A one-dimensional mixture of three Bose gases and one Fermi gas with contact repulsion

Spinless particles fill an infinite line, with ħ = 1, total density 1 and pair potentials λc δ(x − x′). We bound the ground-state energy per particle, E, at λ = 0.02, 0.1, 0.5 and 10.

Species | Density | Mass | c with A | c with B | c with C | c with D
A (boson) | 0.1 | 1 | 2 | 1 | 0 | 0
B (boson) | 0.3 | 4 | 1 | 3 | 3 | 0
C (boson) | 0.2 | 1.25 | 0 | 3 | 8 | 1
D (fermion) | 0.4 | 5 | 0 | 0 | 1 | –

Bounds on E and e(γ) are rounded outwards (lower ones down, upper ones up). Gaps come from the printed numbers.

A Lieb–Liniger gas of density n, inverse mass μ and coupling g has the energy density μn³e(γ)/2, with γ = g/(μn). Here e rises from γ at weak coupling to π²/3, and is enclosed from its integral equation, at the unrounded γ. The lowest state of any symmetry is bosonic, so this is a lower bound for any set of species that share μ and g. Split H into such pieces, where the μ's of those that hold a species add to at most its 1/mass, and the g's of those that hold a pair to at most its λc. The pieces' energies add to a lower bound. Like fermions never meet, so their coupling counts as ∞.

λ | Piece | n | μ | g | γ | e(γ) ≥ | Energy
0.02 | BC | 0.5 | 0.25 | 0.06 | 0.480 | 0.3536 | 0.005525
0.02 | CD | 0.6 | 0.0063 | 0.02 | 5.29 | 1.815 | 0.001235
0.02 | A | 0.1 | 1 | 0.04 | 0.400 | 0.3029 | 0.000151
0.02 | C | 0.2 | 0.5437 | 0.08 | 0.736 | 0.5024 | 0.001093
0.02 | D | 0.4 | 0.1937 | ∞ | ∞ | 3.289 | 0.020387
So E ≥ 0.02839. Unused coupling: AB 0.02.
0.1 | BC | 0.5 | 0.25 | 0.3 | 2.40 | 1.181 | 0.01845
0.1 | CD | 0.6 | 0.031 | 0.1 | 5.38 | 1.828 | 0.00612
0.1 | A | 0.1 | 1 | 0.2 | 2.00 | 1.050 | 0.00053
0.1 | C | 0.2 | 0.519 | 0.4 | 3.85 | 1.553 | 0.00322
0.1 | D | 0.4 | 0.169 | ∞ | ∞ | 3.289 | 0.01779
So E ≥ 0.0461. Unused coupling: AB 0.1.
0.5 | BC | 0.5 | 0.25 | 1.5 | 12.0 | 2.434 | 0.0380
0.5 | CD | 0.6 | 0.15 | 0.5 | 5.56 | 1.855 | 0.0301
0.5 | A | 0.1 | 1 | 1 | 10.0 | 2.310 | 0.0012
0.5 | C | 0.2 | 0.4 | 2 | 25.0 | 2.823 | 0.0045
0.5 | D | 0.4 | 0.05 | ∞ | ∞ | 3.289 | 0.0053
So E ≥ 0.079. Unused coupling: AB 0.5.
10 | BC | 0.5 | 0.25 | 30 | 240 | 3.2357 | 0.05056
10 | CD | 0.6 | 0.2 | 10 | 83.3 | 3.1375 | 0.06777
10 | A | 0.1 | 1 | 20 | 200 | 3.2250 | 0.00161
10 | C | 0.2 | 0.35 | 40 | 571 | 3.2669 | 0.00457
So E ≥ 0.1245. Unused coupling: AB 10.

From above, a group of species shares one Lieb–Liniger wavefunction, with μ averaged over its particles and g over its pairs. Groups that overlap are independent, and add the mean field λc n n′ for each two of their species. Separate domains divide the line; n is then the density inside one, and its energy is weighted by its share.

λ | Group | Domain (share) | n | μ | g | γ | e(γ) ≤ | Energy
0.02 | A | 1 (1) | 0.1 | 1 | 0.04 | 0.400 | 0.3030 | 0.000152
0.02 | BC | 1 (1) | 0.5 | 0.47 | 0.076 | 0.323 | 0.2521 | 0.007405
0.02 | D | 1 (1) | 0.4 | 0.2 | ∞ | ∞ | 3.290 | 0.021056
Mean field adds 0.002200, so E ≤ 0.03082.
0.1 | A | 1 (1) | 0.1 | 1 | 0.2 | 2.00 | 1.051 | 0.00053
0.1 | BC | 1 (1) | 0.5 | 0.47 | 0.38 | 1.62 | 0.9092 | 0.02671
0.1 | D | 1 (1) | 0.4 | 0.2 | ∞ | ∞ | 3.290 | 0.02106
Mean field adds 0.01100, so E ≤ 0.0593.
0.5 | A | 1 (0.38) | 5/19 | 1 | 1 | 3.80 | 1.543 | 0.0053
0.5 | C | 1 (0.38) | 10/19 | 0.8 | 4 | 9.50 | 2.275 | 0.0504
0.5 | B | 2 (0.62) | 15/31 | 0.25 | 1.5 | 12.4 | 2.456 | 0.0216
0.5 | D | 2 (0.62) | 20/31 | 0.2 | ∞ | ∞ | 3.290 | 0.0548
So E ≤ 0.133.
10 | A | 1 (0.42) | 5/21 | 1 | 20 | 84.0 | 3.1388 | 0.00890
10 | C | 1 (0.42) | 10/21 | 0.8 | 80 | 210 | 3.2282 | 0.05856
10 | B | 2 (0.58) | 15/29 | 0.25 | 30 | 232 | 3.2339 | 0.03244
10 | D | 2 (0.58) | 20/29 | 0.2 | ∞ | ∞ | 3.2899 | 0.06259
So E ≤ 0.1625.

Method | λ = 0.02 | λ = 0.1 | λ = 0.5 | λ = 10
E ≥, pieces of one species (0.05 s per λ) | 0.02506 | 0.0325 | 0.040 | 0.0441
E ≥, pieces of up to two species (0.07 s) | 0.02839 | 0.0461 | 0.079 | 0.1245
E ≥, pieces of up to three species (0.06 s) | 0.02839 | 0.0461 | 0.079 | 0.1245
E ≥, pieces of up to four species (0.08 s) | 0.02839 | 0.0461 | 0.079 | 0.1245
E ≤, all independent | 0.03087 | 0.0616 | 0.186 | 2.9442
E ≤, one group | 0.68265 | 0.6827 | 0.683 | 0.6827
E ≤, all apart | 0.08637 | 0.1828 | 0.357 | 0.5641
E ≤, best grouping | 0.03082 | 0.0593 | 0.133 | 0.1625
best gap/upper bound | 7.9% | 22% | 41% | 23%